Two qubits, and one mode with transverse coupling

With Pauli matrices X, Y, Z and an untruncated oscillator a, in units of a's quantum,
H = 0.25(Z₁ + Z₂) + a†a + 0.6(X₁ + X₂)(a + a†).
Bound the ground energy E from below, by sums of squares and by constraints on the ground state's moments.

Bounds are rounded outwards (lower ones down, upper ones up). Gaps and percentages come from the printed numbers, unless stated otherwise.

H is real and commutes with Z₁Z₂(−1)^(a†a) and the relabelling (2 → 1, 1 → 2). A Ritz state with up to 16 quanta gives E ≤ −1.501300, which is S ≈ 1.00 below the uncoupled level at −0.500. Dropping the square A†A with A = 0.6(X₁ + X₂) + a leaves −0.72 + 0.25(Z₁ + Z₂) − 0.72X₁X₂, so E ≥ −1.5966, a gap of 0.095 S.

Any other squares A†A may be dropped too, if what remains acts on the qubits alone. Letting A combine a, a† and qubit operators of the same symmetry gives −1.5235, closing 77% of that gap. Further terms in A, the best pair first, with the runners-up in brackets:
X₁X₂a and X₁X₂a†: −1.5033, 98% closed (in their place, the pair with Z₁Z₂a would reach about −1.5151 and that with Y₁Y₂a −1.5156).
Y₁Y₂a and Y₁Y₂a†: −1.5025, 99% closed (in their place, the pair with Z₁Z₂a would reach about −1.5025 and that with (Z₁a + Z₂a) −1.5033).
(Z₁a + Z₂a) and (Z₁a† + Z₂a†): −1.50161, 99.7% closed (in their place, the pair with (i(X₁Y₂a + Y₁X₂a)) would reach about −1.50161 and that with Z₁Z₂a −1.50242).

Pruned and rounded, such a certificate is H = R + Σ Qᵢⱼvᵢ†vⱼ, with Q positive semidefinite and given by its lower triangle:
v = (X₁ + X₂, i(Y₁ + Y₂), X₁Z₂ + Z₁X₂, a, a†),
Q = [0.369; −0.072, 0.078; 0.021, −0.064, 0.059; 0.574, −0.041, −0.035, 0.977; 0.026, −0.041, 0.035, 0, 0.023].
Expanding reproduces H's terms with oscillators, here up to adjoints and relabelling:
X₁a: 0.574 + 0.026 = 0.6
a†a: 0.977 + 0.023 = 1
iY₁a: 0.041 − 0.041 = 0
X₁Z₂a: −0.035 + 0.035 = 0
What remains is R = −1.035 + 0.064(Z₁ + Z₂) − 0.482X₁X₂ − 0.274Y₁Y₂ − 0.256Z₁Z₂, whose lowest eigenvalue gives E ≥ −1.536. This short version closes 64% of the first gap.

Allowing every A that is linear in the oscillator is the same as minimizing ⟨H⟩ over moments of degree 2 with all ⟨A†A⟩ ≥ 0, and gives −1.50161. An eigenstate also has ⟨[H, O]⟩ = 0, which that optimum violates. Of the most violated cases, these four gain most, with shares from unrounded bounds:
[H, X₁Z₂a] = −0.6Z₂ − 0.6iX₁Y₂ − X₁Z₂a + 0.5iY₁Z₂a − 1.2i(X₁Y₂a² + X₁Y₂a†a) has the mean −0.030. Imposed alone, it closes under 1% of what is left.
[H, iY₁a] = −0.6Z₁ − 0.6iY₁X₂ + 0.5X₁a − iY₁a − 1.2(Z₁a² + Z₁a†a) has the mean 0.030. Imposed alone, it closes under 1% of what is left.
[H, X₁X₂a²] = −1.2(X₁a + X₂a) − 2X₁X₂a² + 0.5i(X₁Y₂a² + Y₁X₂a²) has the mean 0.022. Imposed alone, it closes under 1% of what is left.
[H, iY₁Z₂a] = 0.6(Y₁Y₂ − Z₁Z₂) + 0.5X₁Z₂a − iY₁Z₂a + 1.2(Y₁Y₂a² + Y₁Y₂a†a − Z₁Z₂a² − Z₁Z₂a†a) has the mean 0.0016. Imposed alone, it closes under 1% of what is left.
A ground state has ⟨O†[H, O]⟩ ≥ 0 as well, since O cannot lower its energy. One case limits the fourth moment:
O = a²: ⟨1.2(X₁a†²a + X₂a†²a) + 2a†²a²⟩ ≤ 0.

In the table O runs over the products whose commutator fits the degree, and ⟨Oᵢ†[H, Oⱼ]⟩ is a positive matrix. A row keeps the bound from a subset of its constraints if that came out higher.
constraints | moments | lower bound | gap/S | time
degree 2: squares | 19 | −1.50161 | 3.1e-4 | 10 ms
and [H, O] | 19 | −1.50155 | 2.5e-4 | 20 ms
and O†[H, O] | 19 | −1.50143 | 1.3e-4 | 40 ms
degree 4: squares alone | 44 | −1.50161 | 3.1e-4 | 30 ms
and O†[H, O] for O = a² | 44 | −1.50161 | 3.1e-4 | 30 ms
and [H, O] | 44 | −1.501347 | 4.7e-5 | 30 ms
and O†[H, O] | 44 | −1.501347* | 4.7e-5 | 0.1 s
*Proved, but the solver was too inaccurate to tell whether these constraints give more.
Squares of degree 4 alone gain nothing, as their quartic terms cannot cancel. The solver's residuals are bounded with the ground state's ‖aᵏψ‖ ≤ 1.2ᵏ, which follows from taking those powers for O. Maximizing ⟨H⟩ under the last row's constraints gives E ≤ −1.501205 with no trial state.

With ⟨H⟩ held below the Ritz bound, the sixth row encloses these moments of the equal mixture of ground states:
moment | first row's optimum (uncertified) | proved
⟨Z₁⟩ | −0.247 | [−0.249, −0.245]
⟨X₁a⟩ | −1.126 | [−1.124, −1.121]
⟨a²⟩ | 1.351 | [1.345, 1.349]
⟨a†a⟩ | 1.324 | [1.314, 1.318]